Ternary alloy on the bcc lattice: how to share the energy among clusters

The infinite bcc lattice consists of the integer points (x, y, z) with all three coordinates even or all odd, with metric R² = x² + y² + z². Each site holds an atom X, Y or Z. An X or Y has the energy −μ, and a pair of them has V, labelled by its symmetry class and species. Z has no energy.

class | R² | example | pairs per site
1 | 3 | (0,0,0) to (1,1,1) | 4
2 | 4 | (0,0,0) to (2,0,0) | 3

Bound the ground-state energy per site, E₀, for (V₁_XX, V₁_YY, V₁_XY, V₂_XX, V₂_YY, V₂_XY, μ_X, μ_Y) = (4, 3, 1, −3, 2, 2, 14, 18), (5, 1, 4, 5, 2, −5, 6, 22) and (3, 3, 1, 1, −2, −2, 13, 3).

With θ and P the fractions of sites and of ordered pairs that hold those species, the energy per site is E = 4V₁_XX P₁_XX + 4V₁_YY P₁_YY + 8V₁_XY P₁_XY + 3V₂_XX P₂_XX + 3V₂_YY P₂_YY + 6V₂_XY P₂_XY − μ_X θ_X − μ_Y θ_Y. If a cluster's energy ε averages to E over its symmetry images, then E₀ ≥ min ε. Equal shares divide each coefficient by the number of such terms in the cluster. Optimized shares, from a linear program, move weight between terms that are congruent under the lattice's symmetries. Consistent marginals also allow differences of congruent products that are not in H, which average to zero too. Every bound is checked exactly on all states. The clusters need not be nested, and a site's letter also stands for its value.

sites | cluster | terms in θ_X, θ_Y, P₁_XX, P₁_YY, P₁_XY, P₂_XX, P₂_YY, P₂_XY | states up to symmetry
4 | a (0,0,0), b (2,0,0), c (1,−1,1), d (1,1,1) | 4, 4, 4, 4, 8, 2, 2, 4 | 21
6 | a (1,1,−1), b (0,0,0), c (2,0,0), d (0,2,0), e (2,2,0), f (1,1,1) | 6, 6, 8, 8, 16, 5, 5, 10 | 126
7 | a (0,0,0), b (0,2,0), c (2,2,0), d (1,1,1), e (0,0,2), f (2,0,2), g (2,2,2) | 7, 7, 6, 6, 12, 6, 6, 12 | 276
9 | a (0,0,0), b (2,0,0), c (0,2,0), d (2,2,0), e (1,1,1), f (0,0,2), g (2,0,2), k (0,2,2), l (2,2,2) | 9, 9, 8, 8, 16, 12, 12, 24 | 801

The 4-site cluster can be checked by hand. The table below lists its states up to symmetry, with their sums of the terms in θ_X, θ_Y, P₁_XX, P₁_YY, P₁_XY, P₂_XX, P₂_YY, P₂_XY, and their energies.
For (4, 3, 1, −3, 2, 2, 14, 18), equal shares for (θ_X, θ_Y, P₁_XX, P₁_YY, P₁_XY, P₂_XX, P₂_YY, P₂_XY) are (−7/2, −9/2, 4, 3, 1, −9/2, 3, 3), which gives ε₁ ≥ −14.
For (5, 1, 4, 5, 2, −5, 6, 22), equal shares are (−3/2, −11/2, 5, 1, 4, 15/2, 3, −15/2), which gives ε₂ ≥ −15.
For (3, 3, 1, 1, −2, −2, 13, 3), equal shares are (−13/4, −3/4, 3, 3, 1, 3/2, −3, −3), which gives ε₃ ≥ −7.

abcd | sums of its terms | 2ε₁ | 2ε₂ | 4ε₃
ZZZZ | 0, 0, 0, 0, 0, 0, 0, 0 | 0 | 0 | 0
ZZZX | 1, 0, 0, 0, 0, 0, 0, 0 | −7 | −3 | −13
ZZZY | 0, 1, 0, 0, 0, 0, 0, 0 | −9 | −11 | −3
ZZXX | 2, 0, 0, 0, 0, 1, 0, 0 | −23 | 9 | −20
ZZXY | 1, 1, 0, 0, 0, 0, 0, 1 | −10 | −29 | −28
ZZYY | 0, 2, 0, 0, 0, 0, 1, 0 | −12 | −16 | −18
ZXZX | 2, 0, 1, 0, 0, 0, 0, 0 | −6 | 4 | −14
ZXZY | 1, 1, 0, 0, 1, 0, 0, 0 | −14 | −6 | −12
ZXXX | 3, 0, 2, 0, 0, 1, 0, 0 | −14 | 26 | −9
ZXXY | 2, 1, 1, 0, 1, 0, 0, 1 | −7 | −14 | −25
ZXYY | 1, 2, 0, 0, 2, 0, 1, 0 | −15 | −3 | −23
ZYZY | 0, 2, 0, 1, 0, 0, 0, 0 | −12 | −20 | 6
ZYXX | 2, 1, 0, 0, 2, 1, 0, 0 | −28 | 14 | −15
ZYXY | 1, 2, 0, 1, 1, 0, 0, 1 | −11 | −30 | −15
ZYYY | 0, 3, 0, 2, 0, 0, 1, 0 | −9 | −23 | 3
XXXX | 4, 0, 4, 0, 0, 2, 0, 0 | −14 | 58 | 8
XXXY | 3, 1, 2, 0, 2, 1, 0, 1 | −13 | 16 | −16
XXYY | 2, 2, 0, 0, 4, 1, 1, 0 | −27 | 25 | −22
XYXY | 2, 2, 1, 1, 2, 0, 0, 2 | −2 | −30 | −24
XYYY | 1, 3, 0, 2, 2, 0, 1, 1 | −6 | −25 | −14
YYYY | 0, 4, 0, 4, 0, 0, 2, 0 | 0 | −24 | 12

For (4, 3, 1, −3, 2, 2, 14, 18), take species Y where x + y + z ≡ 0 mod 4; species Z for 2; otherwise species X (4-site cell). Its moments (θ_X, θ_Y, P₁_XX, P₁_YY, P₁_XY, P₂_XX, P₂_YY, P₂_XY) are (1/2, 1/4, 0, 0, 1/4, 1/2, 0, 0), so E₀ ≤ −14. The table gives a lowest state of each cluster under equal shares, and its lower bounds. Gaps, in brackets, are relative to the ordering energy (a uniformly random configuration’s energy minus this one’s), −17/3 + 14 = 25/3. Consistent marginals gain nothing over optimized shares on these clusters. An entry “same” repeats the bound to its left.

sites | lowest state | equal | optimized
4 | ZYXX | −14 | same
6 | ZXXXXY | −263/15 (42%) | −14
7 | XXXZXXX | −21 (84%) | −14
9 | XXXXZXXXX | −193/9 (89%) | −14

So E₀ = −14. On 6 sites equal shares pick ZXXXXY, which, averaged over the cluster's symmetries, gives ⟨bˣ⟩ = 1 but ⟨aˣ⟩ = 0 (aˣ is 1 if a holds X, and otherwise 0), although these are congruent.

For (5, 1, 4, 5, 2, −5, 6, 22), take species X where x + y + z ≡ 0 mod 4; species Z for 1; otherwise species Y (4-site cell). Its moments are (1/4, 1/2, 0, 1/4, 1/8, 0, 0, 1/4), so E₀ ≤ −15. Gaps, in brackets, are relative to the ordering energy, −37/9 + 15 = 98/9. Consistent marginals gain nothing over optimized shares on these clusters.

sites | lowest state | equal | optimized
4 | ZYXY | −15 | same
6 | ZXYYXZ | −64/3 (58%) | −15
7 | XYXZYXY | −27 (110%) | −76/5 (1.8%)
9 | XYYXZYXXY | −247/9 (114%) | −76/5 (1.8%)

So E₀ = −15. On 6 sites equal shares pick ZXYYXZ, which gives ⟨aʸfˣ⟩ = 0 but ⟨bʸcˣ⟩ = 1/2.

For (3, 3, 1, 1, −2, −2, 13, 3), take species Y where x + y + z ≡ 0 mod 4; species X for 2; otherwise species Z (4-site cell). Its moments are (1/4, 1/4, 0, 0, 0, 0, 0, 1/4), so E₀ ≤ −7. Gaps, in brackets, are relative to the ordering energy, −31/9 + 7 = 32/9. Consistent marginals gain nothing over optimized shares on these clusters.

sites | lowest state | equal | optimized
4 | ZZXY | −7 | same
6 | ZXYYXZ | −152/15 (88%) | −7
7 | XYXZYXY | −90/7 (165%) | −7
9 | XYYXZYXXY | −118/9 (172%) | −7

So E₀ = −7. On 6 sites equal shares pick ZXYYXZ, which gives ⟨bʸ⟩ = 1/2 but ⟨aʸ⟩ = 0.

The linear programs for the two largest clusters took 0.09 s on 7 sites and 0.2 s on 9 sites.